Beyond T2 with three-electron density matrices: HSiO⁺ with Si–O at 2.6 Å, (8e, 8o)

The model geometry is linear, with these bond lengths in Å: Si–O 1.50; Si–H 1.49. From there Si–O is set to 2.6 Å, the pieces moving rigidly. H is the Coulomb Hamiltonian of 8 electrons in the 8 natural orbitals of a ¹A₁ CASSCF/def2-SVP solution, with 7 inner orbitals (5 a₁, 1 b₁, 1 b₂) kept full. This finite model is defined by its integrals in double precision, and its lower bounds say nothing about the continuum.

Orbitals (C2v labels; main atomic weights):
1 (a₁): σ(Si–H); Si 3s 51%, H 1s 37%
2 (b₁), 3 (b₂): O 2pπ
4 (a₁): σ(Si–O); O 2p 41%, Si 3p 29%
5 (a₁): σ*(Si–O); O 2p 57%, Si 3s 20%
6 (b₁), 7 (b₂): Si 3pπ
8 (a₁): σ*(Si–H); Si 3p 44%, H 1s 43%

The determinant Φ with occupations |22220000⟩ lies at −363.4646 hartree. E is H's lowest singlet eigenvalue, in millihartree (mEh) from there, and −E will be called the correlation energy. How much of the gap that the two-electron conditions leave do the four three-electron conditions close, and which of them matter?

Energy bounds are rounded outwards (lower ones down, upper ones up). The gaps and percentages that follow come from the printed numbers, except the last sentence's shares, which are rounded to add up to 100%.

⟨H⟩ is linear in the one- and two-electron density matrices (the moments), so its minimum under conditions that every state obeys is a lower bound, here certified in interval arithmetic. The minimizing moments are called the optimum. With annihilators a, occupations n = a†a and their total N, ⟨B†B⟩ ≥ 0 for any linear combination B of monomials aa (D), a†a† (Q) or a†a (G). For aaa (T1) or a†aa (T2), the three-electron terms cancel in ⟨B†B + BB†⟩ ≥ 0. The moments are spin-invariant, and obey the sum rules ⟨X(N − 8)⟩ = ⟨XS_z⟩ = 0 for X = 1 or a†a.

Full CI (492 ¹A₁ functions) gives a state Ψ with the leading weights |22220000⟩ 0.462, |21211100⟩ 0.072, |22111010⟩ 0.072, |21220100⟩ 0.052, |22120010⟩ 0.052, |21120110⟩ 0.045. With such a weight, Φ may lie well above the Hartree–Fock determinant, which would make relative gaps look smaller. Another singlet lies only about 22 mEh higher, so an optimum may resemble a mixture of states more than Ψ. Ψ proves E ≤ −296.042 and is numerically exact, so a lower bound's gap to that is its own slack. With two-electron moments alone:
conditions | E ≥ | gap | gap over −E | seconds
DQG | −331.7 | 35.658 | 12% | 0.1
DQG+T1 | −320.4 | 24.358 | 8.2% | 0.3
DQG+T1+T2 | −305.66 | 9.618 | 3.2% | 1.8

T1 and T2 each ask only that a sum of two squares be positive. With three-electron moments as further unknowns, each square can be held positive alone: ⟨B†B⟩ ≥ 0 for B of type aaa (D3) and a†a†a† (Q3), which add up to T1, and a†aa (E3) and a†a†a (F3), which add up to T2. The sum rules, now also with X = a†a†aa, tie the 56 electron triples to the 28 pairs. The unknowns grow from 352 to 4,488, and the new conditions are matrices of these sizes, by spatial symmetry.
operators | a₁ | a₂ | b₁ | b₂
D3, Q3, spin 1/2 | 52 | 32 | 42 | 42
D3, Q3, spin 3/2 | 12 | 16 | 14 | 14
E3, F3, spin 1/2 | 160 | 96 | 128 | 128
E3, F3, spin 3/2 | 64 | 48 | 56 | 56

Each line below adds some of them to DQG+T1+T2. An eigenvalue is the least value of a condition's mean square over B with coefficients of norm 1, and the last column has those below −10⁻⁵ of the conditions left out, at the optimum found. That optimum is uncertified. Its three-electron moments do not enter ⟨H⟩ and need not be unique, so one violated inequality can sometimes be mended at no cost, even where the whole condition cannot.
added | E ≥ | gap over −E | share of the DQG+T1+T2 gap closed | seconds | eigenvalues
D3 and Q3 | −305.45 | 3.2% | 2.2% | 41 | E3 −0.054, F3 −0.053
E3 | −300.08 | 1.4% | 58% | 45 | D3 −0.00089, Q3 −0.0080, F3 −0.020
F3 | −299.58 | 1.2% | 63% | 45 | D3 −0.0046, Q3 −0.0010, E3 −0.012
E3 and F3 | −297.810 | 0.60% | 82% | 54 | D3 −0.00055, Q3 −0.00075
all four | −297.551 | 0.51% | 84% | 59 | –

With D3 and Q3, the optimum violates E3, for example on orbitals 2 [O 2pπ], 4 [σ(Si–O)], 5 [σ*(Si–O)] and 6, 7 [Si 3pπ]. Take B₁ = a†₅↓a₇↑a₂↑, B₂ = a†₅↓a₇↑a₆↑ and B₃ = a†₄↓a₇↑a₆↑.
rounded mean of | Ψ | optimum
B₁†B₁ = n₂↑(1−n₅↓)n₇↑ = n₂↑n₇↑ − n₂↑n₅↓n₇↑ | 0.0651 | 0.0671
B₂†B₂ = (1−n₅↓)n₆↑n₇↑ | 0.0139 | 0.0121
B₃†B₃ = (1−n₄↓)n₆↑n₇↑ | 0.0124 | 0.0071
B₁†B₂ = (1−n₅↓)n₇↑a†₂↑a₆↑ | 0.0252 | 0.0300
B₁†B₃ = n₇↑a†₂↑a†₄↓a₆↑a₅↓ | 0.0007 | 0.0036
B₂†B₃ = −n₆↑n₇↑a†₄↓a₅↓ | 0.0055 | 0.0099
For B = B₁ − 2B₂ + B₃, the last column gives ⟨B†B⟩ = 0.0671 + 4×0.0121 + 0.0071 − 4×0.0300 + 2×0.0036 − 4×0.0099 = −0.0298, against 0.0117 in Ψ. T2 lets this pass, because the optimum's ⟨BB†⟩ is about 0.71, which makes up for it. Imposing this 3×3 block alone gains next to nothing.

With E3, the optimum violates F3, for example on orbitals 1 [σ(Si–H)] and 2, 3 [O 2pπ]. Take B₁ = a†₁↑a†₂↑a₃↓ and B₂ = a†₁↑a†₃↑a₂↓.
rounded mean of | Ψ | optimum
B₁†B₁ = (1−n₁↑)(1−n₂↑)n₃↓ = n₃↓ − n₁↑n₃↓ − n₂↑n₃↓ + n₁↑n₂↑n₃↓ | 0.0022 | 0.0011
B₂†B₂ = (1−n₁↑)n₂↓(1−n₃↑) | 0.0022 | 0.0011
B₁†B₂ = −(1−n₁↑)a†₃↑a†₃↓a₂↓a₂↑ | −0.0004 | 0.0018
In the last column the cross term's size exceeds the Cauchy–Schwarz limit √(0.0011×0.0011) = 0.0011. For B = B₁ − B₂, ⟨B†B⟩ = 0.0011 + 0.0011 − 2×0.0018 = −0.0014, against 0.0052 in Ψ. T2 lets this pass, because the optimum's ⟨BB†⟩ is about 0.31, which makes up for it. Imposing this 2×2 block alone gains next to nothing.

With F3, the optimum violates E3, for example on orbitals 5 [σ*(Si–O)], 6 [Si 3pπ] and 8 [σ*(Si–H)]. Take B₁ = a†₅↓a₈↑a₆↓ and B₂ = a†₆↑a₈↑a₅↑.
rounded mean of | Ψ | optimum
B₁†B₁ = (1−n₅↓)n₆↓n₈↑ = n₆↓n₈↑ − n₅↓n₆↓n₈↑ | 0.0011 | 0.0014
B₂†B₂ = n₅↑(1−n₆↑)n₈↑ | 0.0021 | 0.0007
B₁†B₂ = n₈↑a†₆↑a†₆↓a₅↓a₅↑ | 0.0001 | 0.0015
In the last column the cross term's size exceeds the Cauchy–Schwarz limit √(0.0014×0.0007) = 0.0010. For B = B₁ − B₂, ⟨B†B⟩ = 0.0014 + 0.0007 − 2×0.0015 = −0.0009, against 0.0030 in Ψ. T2 lets this pass, because the optimum's ⟨BB†⟩ is about 0.30, which makes up for it. Imposing this 2×2 block alone gains next to nothing.

The optima can be compared with Ψ. In this selection, n with no arrow counts both spins, and S is an orbital's spin.
rounded mean of | Ψ | all four | DQG+T1+T2 | DQG
n₁ | 1.963 | 1.960 | 1.948 | 1.923
n₂, n₃ | 1.665 | 1.653 | 1.616 | 1.613
n₄ | 1.539 | 1.541 | 1.541 | 1.620
n₅ | 0.495 | 0.504 | 0.539 | 0.557
n₆, n₇ | 0.324 | 0.332 | 0.355 | 0.316
n₈ | 0.025 | 0.026 | 0.030 | 0.043
a†₅↑a†₅↓a₄↓a₄↑ | −0.274 | −0.269 | −0.267 | −0.256
a†₆↑a†₆↓a₂↓a₂↑ | −0.087 | −0.092 | −0.102 | −0.120
a†₅↑a†₅↓a₂↓a₂↑ | −0.066 | −0.065 | −0.062 | −0.075
S₂·S₆ | −0.124 | −0.124 | −0.133 | −0.097
S₅·S₆ | −0.058 | −0.058 | −0.064 | −0.069

So −297.551 ≤ E ≤ −296.042. The three-electron conditions divide the gap by about 9.618/1.509 = 6.4, for 33 times the run time. What is left is the sum of the certificate's squares in Ψ. In the one found, before rounding, F3 holds 53%, E3 holds 43% and the others 4%.